Relaxation rate of a birth–death process with saturable gain

A count n = 0, 1, 2, … rises by one at rate b(n) = 2n + 0.5(n + 1)/(n + 5) (division + saturable gain) and falls by one at rate d(n) = n + 0.05n(n − 1)(n − 2) (decay + three-body loss). Bound the generator's gap Δ, with no cut-off on n.

Bounds are rounded outwards (lower ones down, upper ones up). Percentages come from the printed bounds.

For any observable f, the differences f(n+1) − f(n) decay under a tridiagonal matrix whose row n is −d(n), a(n) = b(n) + d(n+1), −b(n+1). Constants drop out, so its lowest level is Δ. A positive trial vector with successive ratios v(n) gives Chen's Barta-type bound Δ ≥ inf κ(n), κ = a(n) − d(n)/v(n−1) − b(n+1)v(n).
With v = 1, κ = (3n⁴ + 30n³ + 37n² − 310n − 640)/[20(n + 5)(n + 6)], and runs −16/15, −22/21, −0.736, −23/180, 7/9, 109/55, …. Its least value is at n = 0, and gives no bound.

From π(n+1)/π(n) = b(n)/d(n+1), the equilibrium π runs 0.49, 0.049, 0.053, 0.068, 0.081, 0.084, 0.072, 0.051, 0.029, 0.014, 0.0056, …, with median 1 and peaks at 0 and 5. Hardy's inequality gives Δ ≥ 1/(4B), where B is the largest product of a tail's probability and the resistance Σ1/(πb) between it and the median. From the unrounded π, the largest on each side are 1/b(0) = 10 for n = 0 and 0.408 × 13.9 for n ≥ 3. So Δ ≥ 1/(4 × 10) ≥ 0.0250.

To force κ ≥ x, take p(n) = b(n+1)v(n) from the pivots p(n) = a(n) − x − b(n)d(n)/p(n−1):
n | b | d | a | p at x = 0.117, rounded down | at 0.119, up
0 | 0.1 | 0 | 1.1 | 0.983 | 0.981
1 | 13/6 | 1 | 25/6 | 1.845 | 1.84
2 | 59/14 | 2 | 263/35 | 2.828 | 2.815
3 | 6.25 | 3.3 | 11.45 | 4.039 | 4.005
4 | 149/18 | 5.2 | 293/18 | 5.503 | 5.412
5 | 10.3 | 8 | 22.3 | 7.209 | 6.956
6 | 271/22 | 12 | 328/11 | 9.196 | 8.449
7 | 43/3 | 17.5 | 587/15 | 11.73 | 9.327
8 | 425/26 | 24.8 | 6571/130 | 15.86 | 6.964
9 | 257/14 | 34.2 | 901/14 | 24.65 | −25.91
10 | 611/30 | 46 | 1213/15 | – | –
As p(9) ≥ b(10), continue with v = 1. Then κ(10 + j) − 0.117 ≥ (150j⁴ + 7500j³ + 136733j² + 1067873j + 2969920)/[1000(j + 15)(j + 16)] ≥ 0, so Δ ≥ 0.117. The pivot −25.91 shows that a finite block has a level at or below 0.119, so Δ ≤ 0.119.

The same two tests, with x optimized:
pivots kept | tail v | Δ ≥ | Δ ≤ | width over the best upper bound | seconds
2 | 1 | none | 0.508 | – | 0.2
4 | 1 | none | 0.206 | – | 0.2
6 | 1 | 0.0383 | 0.139 | 85% | 0.2
8 | 1 | 0.1128 | 0.1217 | 7.5% | 0.2
10 | 1 | 0.11761 | 0.11833 | 0.61% | 0.2
12 | 1 | 0.117895 | 0.117936 | 0.035% | 0.2
14 | 1 | 0.117907 | 0.117910 | 0.0025% | 0.2

So 0.117907 ≤ Δ ≤ 0.117910, a width of 0.0025% of the upper bound. Hardy reaches 21% of that bound. The test function n has ⟨b⟩/Var n ≈ 4.88/7.81, about 5.30 times that bound (uncertified).